12 to 67 fermions held together by softened gravity

N identical fermions move in the three-dimensional continuum at zero total momentum, with H = Σpᵢ²/2m + Σv(rᵢⱼ) over all pairs and v(r) = −erf(0.25r)/r. Units are ħ = m = 1. They have four spin states. Bound the bottom E of the spectrum when these hold 3 + 3 + 3 + 3, 4 + 3 + 3 + 3, 6 + 6 + 6 + 6 or 17 + 17 + 17 + 16 particles.

Bounds are rounded outwards (lower ones down, upper ones up), with each boson energy in the summary rounded up. Gaps come from the printed numbers.

Pairs. At zero total momentum H is the sum over pairs of ap² + v with a = 2/N (Hall–Post), so an even pair is above that operator's lowest even level, and an odd pair above its lowest odd one (0 if there is none). Even pairs outnumber odd ones by at most Σ(column − row) over the Young diagram whose columns are the spin populations.
Stars. H is also half the sum, over each choice of a central particle, of the others moving independently around it in ap² + v with a = 1/(N − 1) (Lévy-Leblond). They must fill its levels by Pauli's rule. Let Fₙ be the sum of the lowest n states; labels such as 1p count the levels within a partial wave. A spin state with n particles then contributes [(N − n)Fₙ + nFₙ₋₁]/2.
Upper bounds come from determinants of oscillator orbitals, the lowest being exp(−r²/2s), filled in the order x, y, z, xx, xy, xz, yy, …. With Q quanta, their internal kinetic energy is (Q + (3/2)(N − 1))/2s, and their potential energy is a sum of Talmi integrals Iₖ, the means of v in the densities r²ᵏ exp(−r²/2s). As v is concave in r², any tangent α + λr² lies above it, and that solvable problem bounds E from the same side (envelope theory).

N = 3 + 3 + 3 + 3. At a = 1/6 the even and odd levels are at least −0.1999 and −0.1533. The diagram gives 6, so at least 30 of the 66 pairs are odd, and E ≥ 36 × (−0.1999) + 30 × (−0.1533) ≥ −11.80. At a = 1/11 the lowest states are at or above −0.2192 (1s) and −0.1816 (1p ×3), so E ≥ 18 F₃ + 6 F₂ = 18 × (−0.5824) + 6 × (−0.4008) ≥ −12.89. The determinant has Q = 8 and ⟨H⟩ = 12.25/s + 30I₀ + 24I₁ + 12I₂. At s = 3.99, I₀, I₁, … ≈ −0.2304, −0.2049, −0.1844, so ⟨H⟩ ≈ 3.07 − 14.04 and E ≤ −10.97. The tangent at r = 3.96 has α ≈ −0.2647 and λ ≈ 0.003376, so E ≤ 66α + 24.5√(24λ) ≤ −10.49.

N = 4 + 3 + 3 + 3. At a = 2/13 the even and odd levels are at least −0.2027 and −0.1573. The diagram gives 3, so on average at least 37.5 of the 78 pairs are odd, and E ≥ 40.5 × (−0.2027) + 37.5 × (−0.1573) ≥ −14.11. At a = 1/12 the lowest states are at or above −0.2216 (1s) and −0.1853 (1p ×3), so E ≥ 4.5 F₄ + 17 F₃ + 4.5 F₂ = 4.5 × (−0.7775) + 17 × (−0.5922) + 4.5 × (−0.4069) ≥ −15.40. The determinant has Q = 9 and ⟨H⟩ = 13.5/s + 33I₀ + (63/2)I₁ + (27/2)I₂. At s = 3.77, I₀, I₁, … ≈ −0.2326, −0.2077, −0.1877, so ⟨H⟩ ≈ 3.58 − 16.75 and E ≤ −13.17. The tangent at r = 3.88 has α ≈ −0.2658 and λ ≈ 0.003447, so E ≤ 78α + 27√(26λ) ≤ −12.64.

N = 6 + 6 + 6 + 6. At a = 1/12 the even and odd levels are at least −0.2216 and −0.1853. The diagram gives −24, so at least 150 of the 276 pairs are odd, and E ≥ 126 × (−0.2216) + 150 × (−0.1853) ≥ −55.72. At a = 1/23 the lowest states are at or above −0.2372 (1s), −0.2094 (1p ×3), −0.1857 (2s) and −0.1833 (1d ×5), so E ≥ 36 F₆ + 12 F₅ = 36 × (−1.2344) + 12 × (−1.0511) ≥ −57.06. The determinant has Q = 28 and ⟨H⟩ = 31.25/s + (2691/32)I₀ + (899/8)I₁ + (541/16)I₂ + (215/8)I₃ + (603/32)I₄. At s = 2.64, I₀, I₁, … ≈ −0.2446072, −0.2243765, −0.2071576, −0.1924168, −0.1797231, so ⟨H⟩ ≈ 11.8371 − 61.3466 and E ≤ −49.50. The tangent at r = 3.59 has α ≈ −0.26942 and λ ≈ 0.0037078, so E ≤ 276α + 62.5√(48λ) ≤ −47.99.

N = 17 + 17 + 17 + 16. At a = 2/67 the even and odd levels are at least −0.2445 and −0.2208. The diagram gives −429, so at least 1320 of the 2211 pairs are odd, and E ≥ 891 × (−0.2445) + 1320 × (−0.2208) ≥ −509.4. At a = 1/66 the lowest states are at or above −0.2549 (1s), −0.2375 (1p ×3), −0.2215 (2s), −0.2206 (1d ×5), −0.2058 (2p ×3) and −0.2044 (1f ×7), so E ≥ 75 F₁₇ + 51 F₁₆ + 8 F₁₅ = 75 × (−3.7269) + 51 × (−3.5225) + 8 × (−3.3181) ≥ −485.8. The determinant has Q = 141 and ⟨H⟩ = 120/s + ⟨V⟩. At s = 1.46, ⟨H⟩ ≈ 82.19 − 517.58 and E ≤ −435.3. The tangent at r = 3.13 has α ≈ −0.2741 and λ ≈ 0.004124, so E ≤ 2211α + 240√(134λ) ≤ −427.6.

Summary. The first bound puts every pair in the even level. The gap is between the best lower bound and the upper one, relative to the size of the lower bound.
N | no Pauli rule | parity | stars | upper bound | gap
3 + 3 + 3 + 3 | −13.20 | −11.80 | −12.89 | −10.97 | 7.0% (parity)
4 + 3 + 3 + 3 | −15.82 | −14.11 | −15.40 | −13.17 | 6.7% (parity)
6 + 6 + 6 + 6 | −61.17 | −55.72 | −57.06 | −49.50 | 11% (parity)
17 + 17 + 17 + 16 | −540.6 | −509.4 | −485.8 | −435.3 | 10% (stars)
Subtracting the energy of a Gaussian state of as many bosons proves that antisymmetry costs at least −11.80 + 13.17 = 1.37 for N = 12, −14.11 + 15.78 = 1.67 for N = 13, −55.72 + 61.11 = 5.39 for N = 24 and −485.8 + 540.4 = 54.6 for N = 67.